Positive operators on three qubits: is (A + B)² ≥ A²?

X, Y, Z are Pauli matrices, and a string is a product of them. Show that A and B are nonnegative, and decide whether (A + B)² ≥ A², as it would be for numbers.
  (a) A = 7 + 4Z₁X₃ − 2X₂X₃ + 2X₂Z₃; B = 6 + 3Y₁Y₂ − 4X₁X₃
  (b) A = 8 + 4Z₁X₃ + 3X₂X₃ − 2X₂Z₃; B = 4 + 3Y₁Y₂ − X₁X₃
  (c) A = 4 + Z₁X₃ − X₂X₃ + 2X₂Z₃; B = 5 + 3Y₁Y₂ + 4X₁X₃
  (d) A = 7 − 2Z₁X₃ + 3X₂X₃ + 3X₂Z₃; B = 5 + 3Y₁Y₂ + 4X₁X₃

Bounds are rounded outwards (lower ones down, upper ones up).

(a) A sum Σ aP of mutually anticommuting strings squares to Σ a², so it is at least −√(Σ a²). Splitting the terms into such groups,
  4Z₁X₃ + 2X₂Z₃ ≥ −√(16 + 4) = −2√5
  −2X₂X₃ ≥ −2
and A ≥ 5 − 2√5 ≥ 0.52. Likewise
  3Y₁Y₂ − 4X₁X₃ ≥ −√(9 + 16) = −5
and B ≥ 1. If A and B commuted, that would settle it. But AB − BA = −24iX₁Y₂X₃ − 32iY₁ − 12iY₁Z₂X₃ + 12iY₁Z₂Z₃ − 16iX₁X₂Y₃.

Anticommuting pairs drop out of the symmetric product: AB + BA = 84 + 48Z₁X₃ + 16X₁X₂ − 24X₂X₃ + 24X₂Z₃ + 42Y₁Y₂ − 56X₁X₃, and B² = 61 + 36Y₁Y₂ − 48X₁X₃. The question is whether M = (A + B)² − A² = AB + BA + B² = 145 + 2H is nonnegative, where H = 24Z₁X₃ + 8X₁X₂ − 12X₂X₃ + 12X₂Z₃ + 39Y₁Y₂ − 52X₁X₃.

Take the state (unnormalized, with Z = 1 on ↑):
  4|↑↑↑⟩ − 3|↑↑↓⟩ − 5|↑↓↑⟩ + 4|↑↓↓⟩ + 3|↓↓↑⟩ − 4|↓↓↓⟩ on sites 1, 2 and 3, with ⟨X₁X₂⟩ = 48/91, ⟨X₁X₃⟩ = 64/91, ⟨Y₁Y₂⟩ = −48/91, ⟨Z₁X₃⟩ = −40/91, ⟨X₂X₃⟩ = 62/91, ⟨X₂Z₃⟩ = −16/91
This gives ⟨H⟩ = 24·(−40/91) + 8·(48/91) − 12·(62/91) + 12·(−16/91) + 39·(−48/91) − 52·(64/91) = −6712/91 ≤ −73.7582. Then ⟨M⟩ = 145 + 2·(−6712/91) = −229/91 ≤ −2.5164, so the inequality is false. M's least eigenvalue (uncertified) is about −2.775.

(b) Grouping the terms,
  4Z₁X₃ − 2X₂Z₃ ≥ −√(16 + 4) = −2√5
  3X₂X₃ ≥ −3
and A ≥ 5 − 2√5 ≥ 0.52. Likewise
  3Y₁Y₂ − X₁X₃ ≥ −√(9 + 1) = −√10
and B ≥ 4 − √10 ≥ 0.83. But AB − BA = −24iX₁Y₂X₃ − 8iY₁ + 18iY₁Z₂X₃ − 12iY₁Z₂Z₃ + 4iX₁X₂Y₃.

Now AB + BA = 64 + 32Z₁X₃ − 6X₁X₂ + 24X₂X₃ − 16X₂Z₃ + 48Y₁Y₂ − 16X₁X₃, and B² = 26 + 24Y₁Y₂ − 8X₁X₃. The question is whether M = AB + BA + B² = 90 + 2H is nonnegative, where H = 16Z₁X₃ − 3X₁X₂ + 12X₂X₃ − 8X₂Z₃ + 36Y₁Y₂ − 12X₁X₃.

Take these blocks side by side:
  3|↑↑⟩ + 3|↑↓⟩ − 2|↓↑⟩ + |↓↓⟩ on sites 1 and 2, with ⟨X₁⟩ = ⟨X₁X₂⟩ = −6/23, ⟨Z₁⟩ = 13/23, ⟨X₂⟩ = 14/23, ⟨Y₁Y₂⟩ = −18/23
  4|↑⟩ − 3|↓⟩ on site 3, with ⟨X₃⟩ = −24/25, ⟨Z₃⟩ = 7/25
A term's mean is the product of its parts' means in the blocks. This gives ⟨H⟩ = 16·(13/23)·(−24/25) − 3·(−6/23) + 12·(14/23)·(−24/25) − 8·(14/23)·(7/25) + 36·(−18/23) − 12·(−6/23)·(−24/25) ≤ −47.4539. Then ⟨M⟩ ≤ 90 + 2·(−47.4539) = −4.9078, so the inequality is false. M's least eigenvalue is about −5.222.

(c) Grouping the terms,
  −X₂X₃ + 2X₂Z₃ ≥ −√(1 + 4) = −√5
  Z₁X₃ ≥ −1
and A ≥ 3 − √5 ≥ 0.76. Likewise
  3Y₁Y₂ + 4X₁X₃ ≥ −√(9 + 16) = −5
and B ≥ 0. But AB − BA = −6iX₁Y₂X₃ + 8iY₁ − 6iY₁Z₂X₃ + 12iY₁Z₂Z₃ + 16iX₁X₂Y₃.

Now AB + BA = 40 + 10Z₁X₃ − 8X₁X₂ − 10X₂X₃ + 20X₂Z₃ + 24Y₁Y₂ + 32X₁X₃, and B² = 50 + 30Y₁Y₂ + 40X₁X₃. The question is whether M = AB + BA + B² = 90 + 2H is nonnegative, where H = 5Z₁X₃ − 4X₁X₂ − 5X₂X₃ + 10X₂Z₃ + 27Y₁Y₂ + 36X₁X₃.

Take the state:
  7|↑↑↑⟩ − 5|↑↑↓⟩ − 3|↑↓↑⟩ + 4|↓↑↑⟩ − 5|↓↑↓⟩ + 3|↓↓↑⟩ − |↓↓↓⟩ on sites 1, 2 and 3, with ⟨X₁X₂⟩ = 14/67, ⟨X₁X₃⟩ = −52/67, ⟨Y₁Y₂⟩ = −38/67, ⟨Z₁X₃⟩ = −12/67, ⟨X₂X₃⟩ = −4/67, ⟨X₂Z₃⟩ = −14/67
This gives ⟨H⟩ = 5·(−12/67) − 4·(14/67) − 5·(−4/67) + 10·(−14/67) + 27·(−38/67) + 36·(−52/67) = −3134/67 ≤ −46.7761. Then ⟨M⟩ = 90 + 2·(−3134/67) = −238/67 ≤ −3.5522, so the inequality is false. M's least eigenvalue is about −3.645.

(d) Grouping the terms,
  3X₂X₃ + 3X₂Z₃ ≥ −√(9 + 9) = −3√2
  −2Z₁X₃ ≥ −2
and A ≥ 5 − 3√2 ≥ 0.75. Likewise
  3Y₁Y₂ + 4X₁X₃ ≥ −√(9 + 16) = −5
and B ≥ 0. But AB − BA = 12iX₁Y₂X₃ − 16iY₁ + 18iY₁Z₂X₃ + 18iY₁Z₂Z₃ + 24iX₁X₂Y₃.

Now AB + BA = 70 − 20Z₁X₃ + 24X₁X₂ + 30X₂X₃ + 30X₂Z₃ + 42Y₁Y₂ + 56X₁X₃, and B² = 50 + 30Y₁Y₂ + 40X₁X₃. The question is whether M = AB + BA + B² = 120 + 2H is nonnegative, where H = −10Z₁X₃ + 12X₁X₂ + 15X₂X₃ + 15X₂Z₃ + 36Y₁Y₂ + 48X₁X₃.

Take the state:
  3|↑↑↑⟩ − 3|↑↑↓⟩ + 2|↑↓↑⟩ + 5|↑↓↓⟩ + 3|↓↑↑⟩ − 7|↓↑↓⟩ − |↓↓↑⟩ − 5|↓↓↓⟩ on sites 1, 2 and 3, with ⟨X₁X₂⟩ = ⟨X₂Z₃⟩ = −34/131, ⟨X₁X₃⟩ = −90/131, ⟨Y₁Y₂⟩ = −82/131, ⟨Z₁X₃⟩ = 34/131, ⟨X₂X₃⟩ = 2/131
This gives ⟨H⟩ = −10·(34/131) + 12·(−34/131) + 15·(2/131) + 15·(−34/131) + 36·(−82/131) + 48·(−90/131) = −8500/131 ≤ −64.8854. Then ⟨M⟩ = 120 + 2·(−8500/131) = −1280/131 ≤ −9.7709, so the inequality is false. M's least eigenvalue is about −9.954.